Cutting a 12-site piece of the triangular lattice into fragments: lower bounds in the Hubbard model

The sites, with one orbital each, lie on a triangular grid:

 1   2       3
   4   5   6   7   8
         9  10  11
              12

The 20 nearest-neighbour bonds are 1–2, 4–5–6–7–8, 9–10–11–12, 1–4, 2–4, 2–5, 3–6, 3–7, 5–9, 6–9, 6–10, 7–10, 7–11, 8–11 and 10–12. The Hamiltonian is H = −t Σ hᵢⱼ + U Σ nᵢ↑nᵢ↓, where hᵢⱼ = Σσ (c†ᵢσ cⱼσ + h.c.) hops along a bond. Here t = 1 and U = 8, so energies are in units of t.

We bound E₀, the lowest energy of this finite lattice model with 10 electrons, using interacting pieces of at most six sites.

Bounds are rounded outwards (lower ones down, upper ones up), unless marked “about”. Gaps and percentages come from the printed numbers.

From above, the best determinant found, which breaks spin symmetry with |n↑ − n↓| up to 0.94, gives −7.473 and a Lanczos vector of spin 0 over 627,264 determinants gives E₀ ≤ −9.935, with a hopping energy of −13.3. For a lower bound, put xᵢ = nᵢ − 1 and qᵢ = xᵢ²/2. Since Σxᵢ = −2, the on-site terms equal 8Σqᵢ − 8, and any multiple μ(Σxᵢ + 2) can be subtracted. If H is cut into pieces, E₀ is at least the sum of their lowest eigenvalues, each taken over all electron numbers N and spins S (Anderson's bound).

Start with the bonds. Each term is shared equally among those of the 20 pieces that contain it. Here μ = −4.2, which leaves a constant of 0.4. Like pieces share a row.

piece | how many | N, S | energy ≥
−h₁₂ + 4q₁ + (8/3)q₂ + 2.1x₁ + 1.4x₂ | 2 | 1, 1/2 | −1.0835
−h₂₄ + (8/3)(q₂ + q₄) + 1.4(x₂ + x₄) | 1 | 2, 0 | −1.0704
−h₂₅ + (8/3)q₂ + 2q₅ + 1.4x₂ + 1.05x₅ | 3 | 2, 0 | −1.1575
−h₃₆ + 4q₃ + 1.6q₆ + 2.1x₃ + 0.84x₆ | 4 | 2, 0 | −1.1333
−h₅₆ + 2q₅ + 1.6q₆ + 1.05x₅ + 0.84x₆ | 3 | 2, 0 | −1.2974
−h₆₇ + 1.6(q₆ + q₇) + 0.84(x₆ + x₇) | 3 | 2, 0 | −1.3541
−h₆₉ + 1.6q₆ + (8/3)q₉ + 0.84x₆ + 1.4x₉ | 2 | 2, 0 | −1.2251
−h₈,₁₁ + 4q₈ + 2q₁₁ + 2.1x₈ + 1.05x₁₁ | 2 | 1, 1/2 | −1.0754

So E₀ ≥ 0.4 − 2×1.0835 − 1.0704 − 3×1.1575 − 4×1.1333 − 3×1.2974 − 3×1.3541 − 2×1.2251 − 2×1.0754 = −23.3986. The pieces' ground states disagree: ⟨q₂⟩ is 0.111 in {2, 4} but 0.246 in {1, 2} (the symmetry-averaged trial state has 0.154). Moving a little of a term to the piece where it contributes the higher energy raises the sum.

The next table tunes the shares, then adds a free-electron piece that spans the whole graph (its minimum is −Σ|one-electron levels|), and then lets overlapping pieces trade terms Sᵢ·Sⱼ, xᵢxⱼ and longer hops that cancel in the sum. Each entry has its own tuned μ. A piece that lies inside a larger one is dropped.

pieces | how many | sites in each | equal | tuned | free piece | trades | gap/hopping energy | seconds
bonds | 20 | 2 | −23.40 | −23.02 | −16.08 | −16.08 | 46% | 2.0
stars (a site and its neighbours) | 6 | 4–6 | −12.33 | −11.09 | −11.09 | −10.86 | 7.0% | 17
connected triples | 37 | 3 | −18.22 | −15.13 | −14.13 | −13.67 | 28% | 12
triangles | 9 | 3 | −15.79 | −15.27 | −14.16 | −14.14 | 32% | 1.2
connected sets of four | 65 | 4 | −16.90 | −12.08 | −12.08 | −11.86 | 14% | 130
fused triangles (joined in pairs where they share a bond) | 7 | 4 | −13.36 | −12.15 | −12.13 | −12.06 | 16% | 1.3

For the stars, the three steps remove 52%, 0% and 10% of the equal shares' gap. Without the free piece, the tuned bonds do worse than simply dropping U, which gives about −18.67.

Here is a whole certificate on the stars, with the shares from the column “tuned” rounded. Here μ = −1.9, which leaves a constant of −4.2. A piece's slack is its mean in the trial state less its bound.

piece | copies | N, S | energy ≥ | slack
−(h₁₂ + h₁₄ + h₂₄) − 0.75(h₂₅ + h₄₅) + 8q₁ + 7.6(q₂ + q₄) + 2.2q₅ + 1.9x₁ + 1.75(x₂ + x₄) + 0.15x₅ | 1 | 3, 1/2 | −1.293 | 0.133
−0.25(h₂₅ + h₄₅) − 0.2h₅₆ − 0.35h₅₉ + 0.4(q₂ + q₄) + 3.3q₅ + 0.65q₉ + 0.15(x₂ + x₄) + x₅ + 0.25x₉ | 1 | 5, 1/2 | −0.512 | 0.144
−0.8(h₃₆ + h₅₆) − 0.2h₃₇ − 0.65h₅₉ − 0.45h₆₇ − 0.95h₆₉ − 0.6h₆,₁₀ − 0.25h₇,₁₀ − 0.75h₉,₁₀ + 3.75q₃ + 2.5q₅ + 6.75q₆ + 0.8q₇ + 6.9q₉ + 1.85q₁₀ + 0.9x₃ + 0.75x₅ + 1.6x₆ + 0.25x₇ + 1.45x₉ + 0.55x₁₀ | 1 | 5, 1/2 | −2.057 | 0.462
−0.2(h₃₆ + h₆,₁₀) − 0.8h₃₇ − 0.45h₆₇ − 0.7h₇₈ − 0.25(h₇,₁₀ + h₈,₁₁ + h₁₀,₁₁) − 0.5h₇,₁₁ + 4.25q₃ + 0.9q₆ + 5.9q₇ + 3.4q₈ + 0.5q₁₀ + 1.6q₁₁ + x₃ + 0.15x₆ + 1.35x₇ + 0.75x₈ + 0.05x₁₀ + 0.35x₁₁ | 1 | 5, 1/2 | −1.223 | 0.175
−0.1h₆₇ − 0.05h₆₉ − 0.2(h₆,₁₀ + h₇,₁₁ + h₁₁,₁₂) − 0.15h₇,₁₀ − 0.25h₉,₁₀ − 0.35h₁₀,₁₁ − 0.55h₁₀,₁₂ + 0.35q₆ + 0.4q₇ + 0.45q₉ + 3.8q₁₀ + 1.35q₁₁ + 3.1q₁₂ + 0.15(x₆ + x₇) + 0.2x₉ + 0.9x₁₀ + 0.35x₁₁ + 0.75x₁₂ | 1 | 5, 1/2 | −0.760 | 0.140
−0.3(h₇₈ + h₇,₁₁) − 0.35h₇,₁₀ − 0.75h₈,₁₁ − 0.4h₁₀,₁₁ − 0.45h₁₀,₁₂ − 0.8h₁₁,₁₂ + 0.9q₇ + 4.6q₈ + 1.85q₁₀ + 5.05q₁₁ + 4.9q₁₂ + 0.15x₇ + 1.15(x₈ + x₁₂) + 0.4x₁₀ + 1.2x₁₁ | 1 | 5, 1/2 | −1.118 | 0.174

So E₀ ≥ −4.2 − 1.293 − 0.512 − 2.057 − 1.223 − 0.760 − 1.118 = −11.163. The slacks add up to 1.228, which is this certificate's gap, and 38% of that lies in the piece on {3, 5, 6, 7, 9, 10}. The best entry in the table of all the cuts gives −10.86 ≤ E₀ ≤ −9.935.